Casimir inequalities for a spin-(1, 2, ½) Heisenberg strip with three sites, one triangle and one square per cell

Each cell n ∈ ℤ has spins aₙ, bₙ and cₙ of lengths 1, 2 and ½ (ħ = 1), and

H = Σₙ [aₙ·bₙ + aₙ·cₙ + 2 aₙ·aₙ₊₁ + bₙ·cₙ + cₙ·aₙ₊₂].

Bound the ground-state energy per cell, e, in exact rationals by adding angular momenta.

Bounds and percentage ranges are rounded outwards (lower ends down, upper ends up), but a fraction's decimal after ≈ is rounded to the nearest. The gap and percentages come from the printed bounds.

Averaged over n, let x = ⟨aₙ·bₙ⟩, y = ⟨aₙ·cₙ⟩, z = ⟨aₙ·aₙ₊₁⟩, u = ⟨bₙ·cₙ⟩ and v = ⟨cₙ·aₙ₊₂⟩, so that e = x + y + 2z + u + v. A block here is two groups of spins, with one coupling inside each and one between them. The pairs in a group of total length A add up to [A(A + 1) − Σs(s + 1)]/2, and groups of lengths A ≥ B have a scalar product in [−B(A + 1), AB]. A block's lowest level is a linear inequality on the means, and a linear program combines these.

Single bonds give x ≥ −3, y ≥ −1, z ≥ −2, u ≥ −3/2 and v ≥ −1, so e ≥ −3 − 1 − 4 − 3/2 − 1 = −21/2 = −10.5.

Blocks of three spins:
- With a₁ + c₁ of length ½ or 3/2, b₁·(a₁ + c₁) + 2 a₁·c₁ is at least −3/2 − 2 = −7/2 or −9/2 + 1 = −7/2, so x + 2y + u ≥ −7/2 (the last optimum had −13/2).
- a₁·(b₁ + a₂) ≥ −1×(3 + 1), so x + z ≥ −4 (was −5).
- a₂·(a₁ + a₃) ≥ −1×(2 + 1), so z ≥ −3/2 (was −2).
- c₁·(b₁ + a₃) ≥ −½×(3 + 1), so u + v ≥ −2 (was −5/2).
Then e = (1/2)(x + 2y + u) + (1/2)(x + z) + (3/2)z + (1/2)(u + v) + (1/2)v ≥ −7/4 − 2 − 9/4 − 1 − 1/2 = −15/2 = −7.5. An optimal point is x = −5/2, y = 0, z = −3/2, u = −1, v = −1.

Blocks of four spins:
- a₂·(a₁ + b₂ + a₃) ≥ −1×(4 + 1), so x + 2z ≥ −5 (was −11/2).
- a₃·(c₁ + a₂ + a₄) ≥ −1×(5/2 + 1), so 2z + v ≥ −7/2 (was −4).
Then e = (1/2)(x + 2y + u) + (1/2)(x + 2z) + (1/2)(2z + v) + (1/2)(u + v) ≥ −7/4 − 5/2 − 7/4 − 1 = −7. An optimal point is x = −7/3, y = 0, z = −4/3, u = −7/6, v = −5/6.

Blocks of up to five spins:
- With a₁ + b₁ of length 1, 2 or 3, 4 c₁·(a₁ + b₁) + a₁·b₁ is at least −4 − 3 = −7, −6 − 1 = −7 or −8 + 2 = −6, so x + 4y + 4u ≥ −7.
- a₃·(c₁ + a₂ + b₃ + a₄) ≥ −1×(9/2 + 1), so x + 2z + v ≥ −11/2 (was −35/6).
Then e = (1/4)(x + 4y + 4u) + (3/4)(x + 2z + v) + (1/4)(2z + v) ≥ −7/4 − 33/8 − 7/8 = −27/4 = −6.75. An optimal point is x = −2, y = −1/4, z = −5/4, u = −1, v = −1. Such blocks of six gain nothing in x, y, z, u and v alone.

Bring in the uncoupled p = ⟨cₙ·aₙ₊₁⟩, q = ⟨aₙ·cₙ₊₁⟩, r = ⟨aₙ·aₙ₊₂⟩ and t = ⟨cₙ·aₙ₊₃⟩, which must cancel in the end:
- With a₂ + c₂ of length ½ or 3/2, 3 (a₁ + b₂)·(a₂ + c₂) + 8 a₂·c₂ is at least −6 − 8 = −14 or −18 + 4 = −14, so 3x + 8y + 3z + 3u + 3q ≥ −14.
- With a₁ + a₂ + a₃ of length 0, 1, 2 or 3, −4 c₂·(a₁ + a₂ + a₃) + a₁·a₂ + a₁·a₃ + a₂·a₃ is at least 0 − 3 = −3, −2 − 2 = −4, −4 + 0 = −4 or −6 + 3 = −3, so −4y + 2z − 4p − 4q + r ≥ −4.
- With c₁ + a₃ of length ½ or 3/2, −3 a₁·(c₁ + a₃) + 2 c₁·a₃ is at least −3/2 − 2 = −7/2 or −9/2 + 1 = −7/2, so −3y + 2v − 3r ≥ −7/2.
- With c₁ + a₂ + a₄ of length ½, 3/2 or 5/2, 5 a₃·(c₁ + a₂ + a₄) + 2 (c₁·a₂ + c₁·a₄ + a₂·a₄) is at least −5 − 4 = −9, −25/2 − 1 = −27/2 or −35/2 + 4 = −27/2, so 10z + 5v + 2p + 2r + 2t ≥ −27/2.
- With c₁ + a₂ of length ½ or 3/2, −3 a₄·(c₁ + a₂) + 2 c₁·a₂ is at least −3/2 − 2 = −7/2 or −9/2 + 1 = −7/2, so 2p − 3r − 3t ≥ −7/2.
- c₁·a₄ ≤ ½×1, so t ≤ 1/2.
Then e = (8/195)(3x + 8y + 3z + 3u + 3q) + (11/195)(x + 2y + u) + (8/39)(x + 4y + 4u) + (8/13)(x + 2z + v) + (2/65)(−4y + 2z − 4p − 4q + r) + (3/65)(−3y + 2v − 3r) + (19/325)(10z + 5v + 2p + 2r + 2t) + (1/325)(2p − 3r − 3t) − (7/65)t ≥ −112/195 − 77/390 − 56/39 − 44/13 − 8/65 − 21/130 − 513/650 − 7/650 − 7/130 = −175/26 ≈ −6.7308. An optimal point is x = −27/13, y = −5/26, z = −18/13, u = −27/26, v = −17/26, p = 5/13, q = 9/26, r = 12/13, t = 1/2.

All two-group blocks of up to six among nine consecutive spins (ordered a₁, b₁, c₁, a₂, …), with 24 unknowns, give e ≥ −6.2090 from 16 inequalities, a separate certificate that is not printed. The uncoupled p, q, r and t were picked with hindsight, by trying subsets of the means in this program's certificate.

From above, take products of blocks in which two groups at full length are coupled to their least total spin. The projection theorem gives the moments, and a bond between blocks has their product. Periods of 1, 2 and 3 cells were searched.
- Single spins, repeated every two cells: point a₁, c₁, b₂, c₂ up and b₁, a₂ down. Then x = −2, y = (1/2 − 1/2)/2 = 0, z = −1, u = (−1 + 1)/2 = 0 and v = (1/2 − 1/2)/2 = 0, so e ≤ −4.
- Pairs, repeated every two cells: couple b₁ with c₁ to total spin 3/2, pointing down, so that ⟨b₁·c₁⟩ = −3/2, ⟨bᶻ₁⟩ = −9/5 and ⟨cᶻ₁⟩ = 3/10; likewise b₂ with c₂, pointing up; point a₁ up and a₂ down. Then x = −9/5, y = 3/10, z = −1, u = −3/2 and v = 3/10, so e ≤ −47/10 = −4.7.
- Up to five spins, repeated every two cells: couple b₁ + a₂ (spin 3) with a₁ + c₁ (spin 3/2) to total spin 3/2, pointing up, so that, for example, ⟨a₁·b₁⟩ = −8/3, ⟨b₁·c₁⟩ = −4/3, ⟨c₁·a₂⟩ = −2/3, ⟨bᶻ₁⟩ = 8/5, ⟨aᶻ₂⟩ = 4/5, ⟨aᶻ₁⟩ = −3/5 and ⟨cᶻ₁⟩ = −3/10; couple b₂ with c₂ to total spin 3/2, pointing down, so that ⟨b₂·c₂⟩ = −3/2, ⟨bᶻ₂⟩ = −9/5 and ⟨cᶻ₂⟩ = 3/10. Then x = (−8/3 − 36/25)/2 = −154/75, y = (1/2 + 6/25)/2 = 37/100, z = (−4/3 − 12/25)/2 = −68/75, u = (−4/3 − 3/2)/2 = −17/12 and v = (9/50 + 6/25)/2 = 21/100, so e ≤ −1411/300 ≈ −4.7033.

Numerically, locally translation-invariant density matrices on 8 spins certify e ≥ −5.800 (2 s for the best cluster tried), and a matrix-product state of bond dimension 32 certifies e ≤ −5.681 (2 s). The gap between the rational bounds −6.2090 (from all two-group blocks) and −1411/300 is 1.506, about 27% of |e| ≈ 5.681. By the numerical bounds, the rational lower bound's own error is 27 to 36% of that gap.

The matrix-product state has x = −2.205, y = 0.233, z = −1.146, u = −1.348, v = −0.070, p = −0.060, q = −0.152, r = 0.671 and t = 0.038 (uncertified). Its excess over −175/26 is the sum of each inequality's slack times its multiplier:

inequality | slack | multiplier | product
3x + 8y + 3z + 3u + 3q ≥ −14 | 1.311 | 8/195 | 0.054
x + 2y + u ≥ −7/2 | 0.413 | 11/195 | 0.023
x + 4y + 4u ≥ −7 | 0.335 | 8/39 | 0.069
x + 2z + v ≥ −11/2 | 0.933 | 8/13 | 0.574
−4y + 2z − 4p − 4q + r ≥ −4 | 2.295 | 2/65 | 0.071
−3y + 2v − 3r ≥ −7/2 | 0.648 | 3/65 | 0.030
10z + 5v + 2p + 2r + 2t ≥ −27/2 | 2.988 | 19/325 | 0.175
2p − 3r − 3t ≥ −7/2 | 1.253 | 1/325 | 0.004
t ≤ 1/2 | 0.462 | 7/65 | 0.050

These products, from the rounded means, add up to 1.050.

With coupling J on the x, y, u and v bonds, e = Jx + Jy + 2z + Ju + Jv. Keep to coupled pairs. Other blocks then matter too:
- a₃·(c₁ + b₃) ≥ −1×(5/2 + 1), so x + v ≥ −7/2.

J | optimal x, y, z, u, v | e ≥
0 to 1 | −2, 1/4, −3/2, −3/2, −1/2 | −3 − (15/4)J
1 to 2 | −2, −1/4, −5/4, −1, −1 | −5/2 − (17/4)J
2 to 8 | −5/2, 0, −1, −1, −1 | −2 − (9/2)J